Consistent marginals for a spin-½ chain with XZX and XX terms

Each site n ∈ ℤ has a spin ½, with Pauli matrices Xₙ, Yₙ, Zₙ, and

H = Σₙ [XₙZₙ₊₁Xₙ₊₂ − 0.25 XₙXₙ₊₁].

Bound the ground-state energy per site, e, by requiring a cluster's density matrix to look translation invariant.

Gaps and percentages come from the printed, rounded numbers.

On sites 1, 2, 3, sharing each term equally among its copies gives

K = X₁Z₂X₃ − (1/8) (X₁X₂ + X₂X₃),

whose translates add up to H. The sectors of K begin at −√17/4 ≈ −1.0308 for even parity of the number of steps down from all spins up and −√17/4 ≈ −1.0308 for odd. So e ≥ −1.0308 (bounds are verified and rounded outwards). Averaged over translations, the true state has the same reduced density matrix (marginal) on sites 1, 2 and on 2, 3, and minimizing ⟨K⟩ under that condition raises the bound to −1.0176. To see what matters, each row below requires one more operator to have the same mean on all its copies in the cluster. Each was picked for its gain and simplicity, from up to 13 tried at that step.

operator | copies' means in the previous optimal density matrix | e ≥ | part of the full gain so far
Zₙ | 0.00, −0.97, 0.00 | −1.0176 | 100%

The multipliers of these conditions add terms that cancel between translates. Rounded, they give the certificate

K′ = X₁Z₂X₃ − 0.125 X₁X₂ − 0.125 X₂X₃ + 0.008 Z₁ − 0.016 Z₂ + 0.008 Z₃.

On ↑↑↑, ↑↓↓, ↓↑↓, ↓↓↑ the matrix is [[0, −0.125, 1, −0.125], [−0.125, 0.016, −0.125, −1], [1, −0.125, −0.032, −0.125], [−0.125, −1, −0.125, 0.016]]. The sectors of K′ begin at −1.01772 for even parity and −1.016 for odd. So e ≥ −1.0178. The last row's −1.0176 uses the multipliers before rounding, in a separate certificate.

On sites 1…4, equal shares give −1.01965, and equal marginals on 1, 2, 3 and on 2, 3, 4 give −1.01599.

operator | copies' means in the previous optimal density matrix | e ≥ | part of the full gain so far
XₙXₙ₊₁ | 0.192, 0.113, 0.192 | −1.01760 | 56%
Zₙ | 0.00, −0.13, −0.13, 0.00 | −1.01599 | 100%

Rounded, the multipliers of these conditions give

K″ = 0.5 X₁Z₂X₃ + 0.5 X₂Z₃X₄ − 0.062 X₁X₂ − 0.126 X₂X₃ − 0.062 X₃X₄ + 0.008 Z₁ − 0.008 Z₂ − 0.008 Z₃ + 0.008 Z₄.

The sectors of K″ begin at −1.0160104 for even parity and −1.0157702 for odd. So e ≥ −1.01602. The last row's −1.01599 uses the multipliers before rounding, in a separate certificate.

Matrix-product states of bond dimension χ give e ≤ −1.015686 (χ = 2) and −1.015687 (χ = 4 to 32). The best product state found has −0.567043, so the correlation energy is about 0.448644. The table's three lower bounds impose no condition, equal means for the terms of H, and equal marginals. The gap from the third to −1.015687 is given relative to the correlation energy.

cluster | states | no condition | terms of H | marginals | gap | time
1, 2, 3 | 8 | −1.0308 | −1.0308 | −1.0176 | 0.43% | 0.02 s
1…4 | 16 | −1.01965 | −1.01760 | −1.01599 | 0.068% | 0.01 s
1…5 | 32 | −1.0181 | −1.01599 | −1.015740 | 0.012% | 0.02 s
1…6 | 64 | −1.0177 | −1.015746 | −1.015697 | 0.0022% | 0.03 s
1…7 | 128 | −1.0175 | −1.015704 | −1.015689 | 0.00045% | 0.3 s

Hence −1.015689 ≤ e ≤ −1.015687. The lower bound comes from the marginals on sites 1…7, by a separate certificate that is not printed.

uncertified mean | optimum on 3 spins | on 7 | trial state
XₙZₙ₊₁Xₙ₊₂ | −0.980 | −0.984 | −0.984
XₙXₙ₊₁ | 0.148 | 0.126 | 0.126
Zₙ | −0.129 | −0.008 | −0.008

The optimum has entropy under 0.01 bits on sites 1, 2, 3 but 0.99 on 1, 2, a drop that no translation-invariant state can have. On 1…7 the drop is 1.0 bits.

With coefficient g on O = XₙXₙ₊₁, equal marginals within sites 1…6 and freshly optimized trial states with χ ≤ 16 give:

g | e ≥ | e ≤ | product state | gap | ⟨O⟩ at the optimum | in the trial state
−0.125 | −1.003911 | −1.003910 | −0.515877 | 0.00020% | 0.063 | 0.063
−0.25 | −1.015697 | −1.015687 | −0.567043 | 0.0022% | 0.126 | 0.126
−0.375 | −1.03559 | −1.03547 | −0.65837 | 0.032% | 0.193 | 0.191
−0.5 | −1.06412 | −1.06354 | −0.75808 | 0.19% | 0.265 | 0.259
−0.75 | −1.1517 | −1.1464 | −0.9668 | 3.0% | 0.443 | 0.409